Proving the ground-state spin of a dimer of edge-sharing t₂g ions with four electrons as Hund's coupling varies

The cluster has six orbitals and four electrons, with model parameters in eV:
- ions A and B: orbitals xz, yz and xy at ε = 0; U = 4, J = 0.8
Each atom has Σ εᵢnᵢ + U Σ nᵢ↑nᵢ↓, plus Kanamori's (U − 5J/2)nᵢnⱼ − 2J Sᵢ·Sⱼ + J(c†ᵢ↑c†ᵢ↓cⱼ↓cⱼ↑ + h.c.) for each pair of its orbitals. The hopping −t Σσ (c†ᵢσ cⱼσ + h.c.) has t = 1 for A(xy)–B(xy); t = −0.2 for A(xz)–B(yz) and A(yz)–B(xz).

Let H(λ) be this Hamiltonian with J multiplied by λ. E(S) is the finite model's lowest energy with four electrons and total spin S. Which spin is lowest at each point of 0.6 ≤ λ ≤ 1.2?

Lower bounds are rounded down, intervals where the spin is proved are rounded inwards, and those that contain a crossing outwards. Percentages come from the printed intervals.

Values on a grid prove nothing in between, but each E is a minimum of functions linear in λ, and so is concave. It therefore lies above the chord through any two lower bounds, between their points, and below the straight line ⟨H(λ)⟩ of any one trial state, whose slope is that state's energy of the J terms per unit λ. The lower bounds below come from verified Cholesky factorizations (the numbers of multiplets are 105 for S = 0 and 15 for S = 2; 0.1 s in all), and the lines from the lowest state at each point, rounded upwards.

λ | E(0) ≥ | line above E(0) | E(2) ≥ | line above E(2) | other spins ≥
0.6 | 4.4333 | 7.2148 − 4.6356λ | 4.6454 | 7.7202 − 5.1245λ | 4.4897
0.991 | 2.6051 | 7.2665 − 4.7035λ | 2.6057 | 7.886 − 5.3281λ | 2.6743
1 | 2.5628 | 7.2674 − 4.7044λ | 2.5577 | 7.8922 − 5.3343λ | 2.6317
1.2 | 1.6201 | 7.2857 − 4.7211λ | 1.4757 | 8.0669 − 5.4925λ | 1.6740

The lines above E(0) from λ = 0.6 and 0.991 meet at λ ≈ 0.76141, at a height of 3.6852. The nearest rival chord, under the other spins, is at 3.7403 there and clears both ends too, so S = 0 on that whole interval. Between λ = 0.6 and 0.991, the chord under E(2) minus the line 7.2148 − 4.6356λ above E(0) goes from 0.21196 to −0.0152204, which gives S = 0 from 0.6 up to 0.964. Between λ = 1.2 and 1, the chord under E(0) minus the line 8.0669 − 5.4925λ above E(2) goes from 0.1442 to −0.0116, which gives S = 2 from 1.2 down to 1.015. The points were chosen one at a time, each near the middle of a long stretch that was still open. Using every interval's chords and the lines from its two ends, they decide this much:

point added | proved | share of the range left open
0.6 and 1.2 | S = 0 on (0.6, 0.942); S = 2 on (1.021, 1.2) | 13%
1 | S = 0 on (0.6, 0.9897); S = 2 on (0.9926, 1.2) | 0.48%
0.991 | S = 0 on (0.6, 0.9915); S = 2 on (0.9922, 1.2) | 0.12%

The singlet and the quintet cross somewhere in 0.9915 ≤ λ ≤ 0.9922. At λ = 0.991 their lines' slopes are −4.7035 and −5.3281, so raising λ favours the quintet.